CH₃ torsion in 2-iodopropene: the A–E splitting

The CH₃ group of 2-iodopropene (SMILES C=C(C)I) turns about its C–C bond. In cm⁻¹, on 2π-periodic functions,

H = −5.38 d²/dφ² + V, V = 927(1 − cos 3φ)/2 − 10(1 − cos 6φ)/2.

V was fitted to MP2/def2-TZVP energies along a relaxed scan, and F = 5.38 comes from the reduced moment of inertia; the rounded numbers define H.

H mixes the waves exp(imφ) only within a class of m modulo 3. Let E_A and E_E be the lowest levels for m ≡ 0 and m ≡ 1, and bound δ = E_E − E_A. All claims are about this model, not about experiment.

Bounds, including derived ones, are rounded outwards (lower ones down, upper ones up). Widths, ratios and the difference of two Ritz values come from the printed numbers.

With c = cos 3φ, V = 453.5 − 463.5c + 10c² ≥ 0. The positive function exp(bc) has local energy Hψ/ψ = V + 48.42(bc − b²(1 − c²)). At b = 2 that is 259.82 − 366.66c + 203.68c², least at c = 0.900, so by Barta's inequality both levels are at least 94.80.

In plane waves the diagonal is 5.38m² + 458.5, and m is coupled to m ± 3 by −231.75 and to m ± 6 by 2.5. For E_E keep the 5 waves m = −5, −2, 1, 4, 7, whose diagonal entries are 593, 480.02, 463.88, 544.58, 722.12. The lowest eigenvector of this block is about (0.267, 0.564, 0.640, 0.421, 0.156), and gives E_E ≤ 109.2.

Since V ≥ 0 and E_E ≤ 109.2, on the omitted waves H − E_E is at least the diagonal matrix 5.38m² − 109.2, which is 235.12 at m = −8, 428.8 at m = 10, 541.78 at m = −11 and 800.02 at m = 13, and larger beyond. Eliminating them (a Schur complement) therefore takes at most Σₘ H_am H_mb/(5.38m² − 109.2) from the block, as a matrix in a and b. The corners lose 231.75²/235.12 + 2.5²/541.78 = 228.44 at m = −5 and 231.75²/428.8 + 2.5²/800.02 = 125.26 at m = 7; the off-diagonal entries beside them lose −2.46 and −1.35, and the diagonal loses 0.0266 at m = −2 and 0.0146 at m = 4. With 78.4 subtracted from its diagonal, the lowered block has the positive pivots 286.2, 217.9, 143.2, 99.55, 3.6. So E_E ≥ 78.4.

Keeping more waves of least |m| in each class gives (fewer than 3 do not bound δ, and are left out):

waves | E_A | E_E | δ | width/final δ | time
3 | [−957, 156] | ≤ 159.3 | no bound | – | 5 ms
5 | [89.4, 107.6] | [78.4, 109.2] | [−30, 20] | 920000 | 20 ms
7 | [100.57, 101.31] | [100.3, 101.6] | [−1.1, 1.1] | 40000 | 30 ms
9 | [100.874, 100.892] | [100.868, 100.904] | [−0.024, 0.030] | 990 | 40 ms
11 | [100.87939, 100.87963] | [100.87937, 100.87992] | [−0.00026, 0.00053] | 14 | 70 ms
13 | [100.8794459, 100.8794477] | [100.8794999, 100.8795048] | [5.22×10⁻⁵, 5.89×10⁻⁵] | 0.12 | 90 ms
15 | [100.8794462371, 100.8794462440] | [100.879500830, 100.879500854] | [5.4586×10⁻⁵, 5.4617×10⁻⁵] | 0.00057 | 100 ms
17 | [100.87944623804, 100.87944623807] | [100.87950083374, 100.87950083382] | [5.459567×10⁻⁵, 5.459578×10⁻⁵] | 2.0×10⁻⁶ | 200 ms

With 3 waves the omitted floor, 134.5 at |m| = 5, is not above the rounded upper bound 159.3, so E_E has no Schur bound. Barta's bound misses E_A by 6.1, or 110000 times δ, and the Schur bound overtakes it with 7 waves. The two levels' brackets separate with 13 waves. The difference of two Ritz values is no bound: with 11 waves it is 0.00029. For 2-iodopropene the splitting is 1.6367 to 1.6368 MHz, 1.01×10⁻⁵ of the free rotor's value 5.38 cm⁻¹.

Changing one thing at a time:

change | waves | E_A | δ | lower end/5.459567×10⁻⁵
CD₃ (F = 2.76) | 21 | [72.830, 72.831] | [4.798×10⁻⁸, 4.799×10⁻⁸] | 0.000879
CT₃ (F = 1.88) | 25 | [60.314, 60.315] | [2.583×10⁻¹⁰, 2.584×10⁻¹⁰] | 4.73×10⁻⁶
cos 6φ term dropped | 17 | [102.80, 102.81] | [5.04182×10⁻⁵, 5.04185×10⁻⁵] | 0.923
coefficient 927 lowered to 790 | 15 | [92.598, 92.599] | [0.0001855, 0.0001856] | 3.40
coefficient 927 raised to 1100 | 17 | [110.48, 110.49] | [1.301×10⁻⁵, 1.302×10⁻⁵] | 0.238

Without the term in cos 6φ H is Mathieu's operator with q = 927/48.42 ≈ 19.1450. The deep-well formula 290.52·√(2/π)·q^(3/4)·exp(−4√q) gives 5.317×10⁻⁵, which is 1.05 times the certified 5.04182×10⁻⁵.

Gaps and ratios use the printed bounds unless stated. Intermediate decimals and uncertified values are each rounded from full precision. The final splitting is the row with 17 waves.